Weighted clusters for the spin-1/2 XY model on the bond-decorated face-centred cubic lattice, Δ = 0

Spins 1/2 sit on the infinite face-centred cubic lattice with an extra site on every bond. Its 3D cell has seven sites (A, B1 to B6), and B1(0,−1,−1) is B1 shifted by (0,−1,−1) cells. Each cell's twelve bonds are equivalent, with J = 1: A–B1, A–B1(0,−1,−1), A–B2, A–B2(0,−1,0), A–B3, A–B3(−1,0,−1), A–B4, A–B4(−1,1,0), A–B5, A–B5(0,0,1), A–B6, A–B6(1,0,0).
H = Σ J (SˣᵢSˣⱼ + SʸᵢSʸⱼ + Δ SᶻᵢSᶻⱼ) counts each bond once, with Δ = 0 and ħ = 1. Bound the ground-state energy per site, e.

Bounds are rounded outwards (lower ones down, upper ones up). Gaps and percentages come from the printed numbers.

Let t be the mean of ⟨SˣSˣ + SʸSʸ⟩ over the bonds and z that of ⟨SᶻSᶻ⟩ over the bonds. Then e = (12/7)t. One bond splits by its total Sᶻ, with levels −0.5, 0.5, 0. Term by term, e ≥ −(12/7) × 0.5 > −0.8572.

Any state bounds e from above. These repeat a unit along the given cell vectors, perhaps with commuting or disjoint gates on top, so that interval arithmetic can evaluate them on the infinite lattice.
optimized unit | repeated by | e ≤
seven unentangled spins | (1,0,0) (0,1,0) (0,0,1) | −0.4285
seven spins with 12 commuting gates exp(−iθSᶻSᶻ), one a bond, in local axes | (1,0,0) (0,1,0) (0,0,1) | −0.4466
one 16-site and one 12-site cluster | (1,1,1) (1,−1,1) (1,−1,−1) | −0.4387
one 16-site and one 12-site cluster joined by four 4-site gates | (1,1,1) (1,−1,1) (1,−1,−1) | −0.4434

For Anderson's cluster bound, spread one cell's total couplings, 12 for t and 0 for z, over the matching terms in a cluster, to make an operator W. Averaged over its symmetry copies, ⟨W⟩ = 7e in the ground state, so e ≥ λ/7 for its lowest eigenvalue λ. The weights can be tuned, and other terms added with weights that cancel over equivalent places, since neither changes that average. These are six of 47 clusters tried with tuned weights, each the best trade-off of bound and simplicity in its size range, except III, picked as a weaker contrast:
I, A with four of its twelve neighbours: A, B2, B3, B5(0,0,1), B4(−1,1,0)
II, A with six of its twelve neighbours: A, B6, B6(1,0,0), B2, B3, B5(0,0,1), B4(−1,1,0)
III, an octagon: A, B1, A(0,1,1), B6(0,1,1), A(−1,1,1), B1(−1,0,0), A(−1,0,0), B6
IV, A with eight of its twelve neighbours: A, B2, B3, B5(0,0,1), B4(−1,1,0), B4, B5, B2(0,−1,0), B3(−1,0,−1)
V, A with eleven of its twelve neighbours: A, B1(0,−1,−1), B6, B6(1,0,0), B2, B3, B5(0,0,1), B4(−1,1,0), B4, B5, B2(0,−1,0), B3(−1,0,−1)
VI, A with its twelve neighbours: A, B1, B2, B3, B4, B5, B6, B2(0,−1,0), B5(0,0,1), B6(1,0,0), B1(0,−1,−1), B3(−1,0,−1), B4(−1,1,0)

The table has certified lower bounds on e, with the number of free weights in brackets. The gap is from a row's best bound to the best trial state's energy, relative to that energy's magnitude, 0.4466.
cluster | sites | bonds | equal weights | tuned weights | added pair terms | added four-site terms | gap | seconds
I | 5 | 4 | −0.5249 | none free | none free | none free | 18% | <0.1
II | 7 | 6 | −0.4949 | −0.4949 (2) | −0.4949 (6) | −0.4949 (12) | 11% | 0.3
III | 8 | 8 | −0.5600 | none free | none free | none free | 25% | 0.1
IV | 9 | 8 | −0.4792 | none free | −0.4792 (2) | −0.4792 (7) | 7.3% | 0.6
V | 12 | 11 | −0.4676 | −0.4676 (6) | −0.4676 (34) | not run | 4.7% | 0.5
VI | 13 | 12 | −0.4630 | none free | none free | not run | 3.7% | 0.3
The 7 sites of II beat the 8 of III by 0.0651.

Number the sites of VI from 1 to 13. Equal weights put 1 for t on 1–2, 1–3, 1–4, 1–5, 1–6, 1–7, 1–8, 1–9, 1–10, 1–11, 1–12, 1–13; 0 for z on 1–2, 1–3, 1–4, 1–5, 1–6, 1–7, 1–8, 1–9, 1–10, 1–11, 1–12, 1–13. For total Sᶻ = 1/2, 3/2, 5/2, 7/2, 9/2, W's lowest levels are −3.2404, −3.1623, −3.0000, −2.7386, −2.3452, and no other sector goes below the least of them. Interval Cholesky factorization proves W ≥ −3.2404, so e ≥ −0.4630.

So −0.4630 ≤ e ≤ −0.4466, which is 0.0181 to 0.0345 below the unentangled state's −0.4285. Quantum Monte Carlo on 1512 sites at temperature 1/40 gives an uncertified −0.4490 ± 0.0001, 85% of the way from the lower bound to the upper.
uncertified mean | optimum of cluster VI | best trial state | difference × coefficient in e
t | −0.2700 | −0.2605 | 0.0163
z | −0.0208 | −0.0205 | 0.0000
The last column adds up to 0.0163, which differs from cluster VI's gap of 0.0164 owing to rounding.

Retuning cluster V, without added terms, at other values of Δ gives these bounds, beside its uncertified means:
Δ | e ≥ | t | z
−0.6 | −0.4442 | −0.27 | −0.02
−0.4 | −0.4520 | −0.27 | −0.02
−0.2 | −0.4598 | −0.27 | −0.02
0.2 | −0.4754 | −0.27 | −0.02
0.4 | −0.4832 | −0.27 | −0.02
0.8 | −0.4988 | −0.27 | −0.02
Used as a trial state at another Δ, the original ground state has energy e + ((12/7)z)(Δ), which can't be below that row's bound. Since e ≤ −0.4466, Δ = 0.8 gives z ≥ (−0.4988 + 0.4466)/(48/35) ≥ −0.039 and Δ = −0.6 gives z ≤ (−0.4442 + 0.4466)/(−36/35) ≤ −0.002.